Boundary terms in a cluster bound for the spinless t–V model on the strained honeycomb lattice at n = 1/2

Spinless fermions move on an infinite two-dimensional lattice with sites A and B in each cell. Each cell's bonds, with the far end's cell offset in brackets, are of two types:
  α (zigzag chains): B–A(1,0), B–A(0,1), with t = 1
  β (between chains): A–B, with t = 2
Each site has three bonds.

  H = Σ_bonds [−t T_ij + V q_i q_j],

with T_ij = c†_i c_j + h.c. and q_i = n_i − ½. Here V = −0.5. There are n = 1/2 fermions per site, or 1 per cell, and e is the ground-state energy per site.

Take the cluster A01 B01 A02 B02 A10 B10 A11 B11 A12, with sites numbered 1 to 9 in that order. Sites are named by position, so B10 is site B of cell (1,0). Which equalities between the means of equivalent operators raise its lower bound on e most, once the weights of H's own terms are optimized?

Bounds are rounded outwards (lower ones down, upper ones up). Gaps and percentages come from the printed numbers.

Averaging a ground state over the lattice's symmetries keeps its energy and gives equivalent terms equal means. All sites are equivalent. So if a cluster operator h has the same total coefficient, for each type of term, as one cell of H, then 2e = ⟨h⟩, which is at least the lowest level λ of h over all sectors of particle number. Particle–hole symmetry makes a chemical potential unnecessary. A cluster's means refer to the lowest state of h, or to a mixture if there are several. The cluster has the bonds α 23 27 49 67 89, β 12 34 56 78. Equal weights give
  h = −0.4(T_23 + T_27 + T_49 + T_67 + T_89) − 0.5(T_12 + T_34 + T_56 + T_78) − 0.2(q_2 q_3 + q_2 q_7 + q_4 q_9 + q_6 q_7 + q_8 q_9) − 0.125(q_1 q_2 + q_3 q_4 + q_5 q_6 + q_7 q_8),
and e ≥ −1.2044. The largest sector has 126 states. Some of the means that should agree are (uncertified)
  T_23 0.437, T_27 0.407, T_49 0.564, T_67 0.393, T_89 0.608;
  q_2 q_3 −0.038, q_2 q_7 −0.032, q_4 q_9 −0.069, q_6 q_7 −0.028, q_8 q_9 −0.083;
  T_12 0.764, T_34 0.772, T_56 0.905, T_78 0.702;
  q_1 q_2 −0.141, q_3 q_4 −0.143, q_5 q_6 −0.203, q_7 q_8 −0.117.
The optimized weights round to
  h = −0.26 T_23 − 0.87 T_27 − 0.63 T_67 − 0.24 T_89 − 0.54 T_12 − 0.17 T_56 − 1.29 T_78 − 0.14 q_2 q_3 − 0.4 q_2 q_7 − 0.32 q_6 q_7 − 0.14 q_8 q_9 − 0.19 q_1 q_2 − 0.05 q_5 q_6 − 0.26 q_7 q_8.
With 0, 1, 2, … fermions the lowest levels are about −0.38, −1.74, −2.15, −2.308, −2.308, −2.308, −2.308, −2.15, −1.74, −0.38. The proved minimum gives e ≥ −2.3084/2 = −1.1542. A separate certificate, not shown, has less rounded coefficients, and its own minimum over all particle numbers gives −1.1541.

Upper bounds come from trial states. Uncorrelated sites, filled at random, have energy 0. A Hartree–Fock state with about equal densities on all sites gives e ≤ −1.0782. Separate strips holding 8/9 of the bonds, in matrix-product states of bond dimension 50, give e ≤ −1.0537. A gap is the distance from a lower bound to −1.0782, relative to the energy 1.0782 gained over the uncorrelated sites.

If operators F and G are equivalent in the lattice, a multiple of F − G may be added to h, and the best one forces ⟨F⟩ = ⟨G⟩. For the five types of operator whose means disagree most, among simple ones on up to three orbitals, imposing just the most violated relation gives
  T_25 − T_16, with mean 0.115: e ≥ −1.1534;
  q_1 T_26 − q_2 T_15, with mean 0.049: e ≥ −1.1535;
  q_6 T_17 − q_2 T_57, with mean 0.023: e ≥ −1.1537;
  q_5 T_28 − q_1 T_68, with mean 0.016: e ≥ −1.1538;
  q_3 q_9 − q_1 q_3, with mean 0.006: e ≥ −1.1541.
Each step below makes such trials and keeps the best, reoptimizing all coefficients. An arrow is a translation, and ~ another symmetry.
step | F | G | their sites | ⟨F⟩, ⟨G⟩ before | both after | lower bound | its rise as a share of the starting gap
1 | T_25 | T_16 | B01 A10 ~ A01 B10 | −0.057, −0.172 | −0.102 | −1.1534 | 0.9%
2 | T_58 | T_18 | A10 B11 ~ A01 B11 | −0.260, −0.316 | −0.273 | −1.1513 | 2.8%
3 | T_47 | T_38 | B02 A11 ~ A02 B11 | −0.003, −0.198 | −0.082 | −1.1473 | 5.3%
4 | T_14 | T_18 | A01 B02 ~ A01 B11 | −0.243, −0.301 | −0.281 | −1.1430 | 5.7%
5 | q_2 T_57 | q_6 T_17 | B01 A10 A11 ~ B10 A01 A11 | 0.018, 0.002 | 0.012 | −1.1427 | 0.4%
6 | q_9 T_24 | q_9 T_28 | A12 B01 B02 ~ A12 B01 B11 | 0.041, 0.018 | 0.027 | −1.1424 | 0.4%
7 | q_3 q_9 | q_1 q_3 | A02 A12 ~ A01 A02 | 0.005, −0.013 | −0.013 | −1.1422 | 0.3%
8 | q_3 T_17 | q_7 T_13 | A02 A01 A11 ~ A11 A01 A02 | 0.0002, −0.010 | −0.008 | −1.1421 | 0.1%
9 | q_6 T_48 | q_3 T_15 | B10 B02 B11 ~ A02 A01 A10 | 0.005, −0.003 | 0.003 | −1.1421 | 0%
10 | q_5 T_28 | q_1 T_68 | A10 B01 B11 ~ A01 B10 B11 | −0.005, −0.010 | −0.009 | −1.1421 | 0%

At step 2 the largest mismatch, 0.066 between T_47 and T_38, would have gained 0.0004, against 0.0021 for the one kept.

Optimizing the weights of H's terms imposes 14 relations and gives −1.1541. Whole families add to that:
family | more relations | lower bound | share of that gap closed
+ q_k T_ij | 63 | −1.1423 | 16%
+ T_ij | 5 | −1.1429 | 15%
+ q_i q_j | 16 | −1.1538 | 0.4%
+ the families on up to two orbitals together | 21 | −1.1422 | 16%
+ the families on up to three orbitals together | 84 | −1.1416 | 16%
The single families' largest mismatches at the optimized weights are q_1 T_26 0.072 against q_2 T_15 0.023; T_25 −0.057 against T_16 −0.172; q_3 q_9 −0.006 against q_1 q_3 −0.012.
The last row took 10 s from a warm start, and the ten chosen relations reach 96% of its gain over their starting point.

The gap 0.0634 of the best bound splits among the terms of H by the difference of their uncertified means:
term | coefficient per site | mean in the bound | in the best trial state | part of the gap
T_ij on α bonds | −1 | 0.3859 | 0.3067 | 0.079
q_i q_j on α bonds | −0.5 | −0.0295 | −0.0235 | −0.003
T_ij on β bonds | −1 | 0.8107 | 0.8260 | −0.015
q_i q_j on β bonds | −0.25 | −0.1612 | −0.1706 | 0.002

Result: −1.1416 ≤ e ≤ −1.0782, a gap of 5.9%. The lower bound comes from adding the families on up to three orbitals together, by a separate certificate that is not shown.